CH₃ torsion in 3-ethylfuran: the A–E splitting

The CH₃ group of 3-ethylfuran (SMILES CCc1ccoc1), with the dihedral C(also bonded to H and O)–C–C–C near 110°, turns about its C–C bond. In cm⁻¹, on 2π-periodic functions,

H = −5.41 d²/dφ² + V, V = 1151(1 − cos 3φ)/2 + 8(1 − cos 6φ)/2.

V was fitted to MP2/def2-TZVP energies along a relaxed scan, and F = 5.41 comes from the reduced moment of inertia; the rounded numbers define H.

H mixes the waves exp(imφ) only within a class of m modulo 3. Let E_A and E_E be the lowest levels for m ≡ 0 and m ≡ 1, and bound δ = E_E − E_A. All claims are about this model, not about experiment.

Bounds, including derived ones, are rounded outwards (lower ones down, upper ones up). Widths, ratios and the difference of two Ritz values come from the printed numbers.

With c = cos 3φ, V = 583.5 − 575.5c − 8c² ≥ 0. The positive function exp(bc) has local energy Hψ/ψ = V + 48.69(bc − b²(1 − c²)). At b = 2.33 that is 319.1669 − 462.0523c + 256.3331c², least at c = 0.901, so by Barta's inequality both levels are at least 110.94.

In plane waves the diagonal is 5.41m² + 579.5, and m is coupled to m ± 3 by −287.75 and to m ± 6 by −2. For E_E keep the 5 waves m = −5, −2, 1, 4, 7, whose diagonal entries are 714.75, 601.14, 584.91, 666.06, 844.59. The lowest eigenvector of this block is about (0.275, 0.555, 0.629, 0.435, 0.177), and gives E_E ≤ 130.6.

Since V ≥ 0 and E_E ≤ 130.6, on the omitted waves H − E_E is at least the diagonal matrix 5.41m² − 130.6, which is 215.64 at m = −8, 410.4 at m = 10, 524.01 at m = −11 and 783.69 at m = 13, and larger beyond. Eliminating them (a Schur complement) therefore takes at most Σₘ H_am H_mb/(5.41m² − 130.6) from the block, as a matrix in a and b. The corners lose 287.75²/215.64 + 2²/524.01 = 383.98 at m = −5 and 287.75²/410.4 + 2²/783.69 = 201.76 at m = 7; the off-diagonal entries beside them lose 2.67 and 1.40, and the diagonal loses 0.0185 at m = −2 and 0.00975 at m = 4. With 54.8 subtracted from its diagonal, the lowered block has the positive pivots 276.0, 240.7, 181.0, 146.2, 3.3. So E_E ≥ 54.8.

Keeping more waves of least |m| in each class gives (fewer than 3 do not bound δ, and are left out):

waves | E_A | E_E | δ | width/final δ | time
3 | ≤ 195.3 | ≤ 199.6 | no bound | – | 5 ms
5 | [86.9, 128.5] | [54.8, 130.6] | [−74, 44] | 1.5×10⁷ | 10 ms
7 | [115.6, 117.8] | [114.9, 118.2] | [−2.9, 2.6] | 680000 | 30 ms
9 | [116.611, 116.688] | [116.58, 116.72] | [−0.11, 0.11] | 27000 | 50 ms
11 | [116.6372, 116.6391] | [116.6367, 116.6403] | [−0.0024, 0.0031] | 680 | 70 ms
13 | [116.637729, 116.637754] | [116.637730, 116.637786] | [−2.4×10⁻⁵, 5.7×10⁻⁵] | 10 | 80 ms
15 | [116.63773415, 116.63773437] | [116.63774213, 116.63774269] | [7.76×10⁻⁶, 8.54×10⁻⁶] | 0.097 | 100 ms
17 | [116.6377341892, 116.6377341906] | [116.6377422242, 116.6377422281] | [8.0336×10⁻⁶, 8.0389×10⁻⁶] | 0.00066 | 100 ms
19 | [116.637734189431, 116.637734189437] | [116.637742224808, 116.637742224827] | [8.035371×10⁻⁶, 8.035396×10⁻⁶] | 3.1×10⁻⁶ | 200 ms

With 3 waves the omitted floor, 194.76 at |m| = 6, is not above the rounded upper bound 195.3, so E_A has no Schur bound. Barta's bound misses E_A by 5.7, or 710000 times δ, and the Schur bound overtakes it with 7 waves. The two levels' brackets separate with 15 waves. The difference of two Ritz values is no bound: with 13 waves it is 3.2×10⁻⁵. For 3-ethylfuran the splitting is 240.89 to 240.90 kHz, 1.49×10⁻⁶ of the free rotor's value 5.41 cm⁻¹.

Changing one thing at a time:

change | waves | E_A | δ | lower end/8.035371×10⁻⁶
CD₃ (F = 2.76) | 25 | [84.007, 84.008] | [2.780×10⁻⁹, 2.781×10⁻⁹] | 0.000346
CT₃ (F = 1.88) | 29 | [69.582, 69.583] | [7.778×10⁻¹², 7.780×10⁻¹²] | 9.68×10⁻⁷
cos 6φ term dropped | 19 | [115.23, 115.24] | [8.52969×10⁻⁶, 8.52971×10⁻⁶] | 1.06
coefficient 1151 lowered to 980 | 17 | [107.58, 107.59] | [3.178×10⁻⁵, 3.179×10⁻⁵] | 3.96
coefficient 1151 raised to 1300 | 19 | [124.00, 124.01] | [2.610×10⁻⁶, 2.611×10⁻⁶] | 0.325

Without the term in cos 6φ H is Mathieu's operator with q = 1151/48.69 ≈ 23.6394. The deep-well formula 292.14·√(2/π)·q^(3/4)·exp(−4√q) gives 8.944×10⁻⁶, which is 1.05 times the certified 8.52969×10⁻⁶.

Gaps and ratios use the printed bounds unless stated. Intermediate decimals and uncertified values are each rounded from full precision. The final splitting is the row with 19 waves.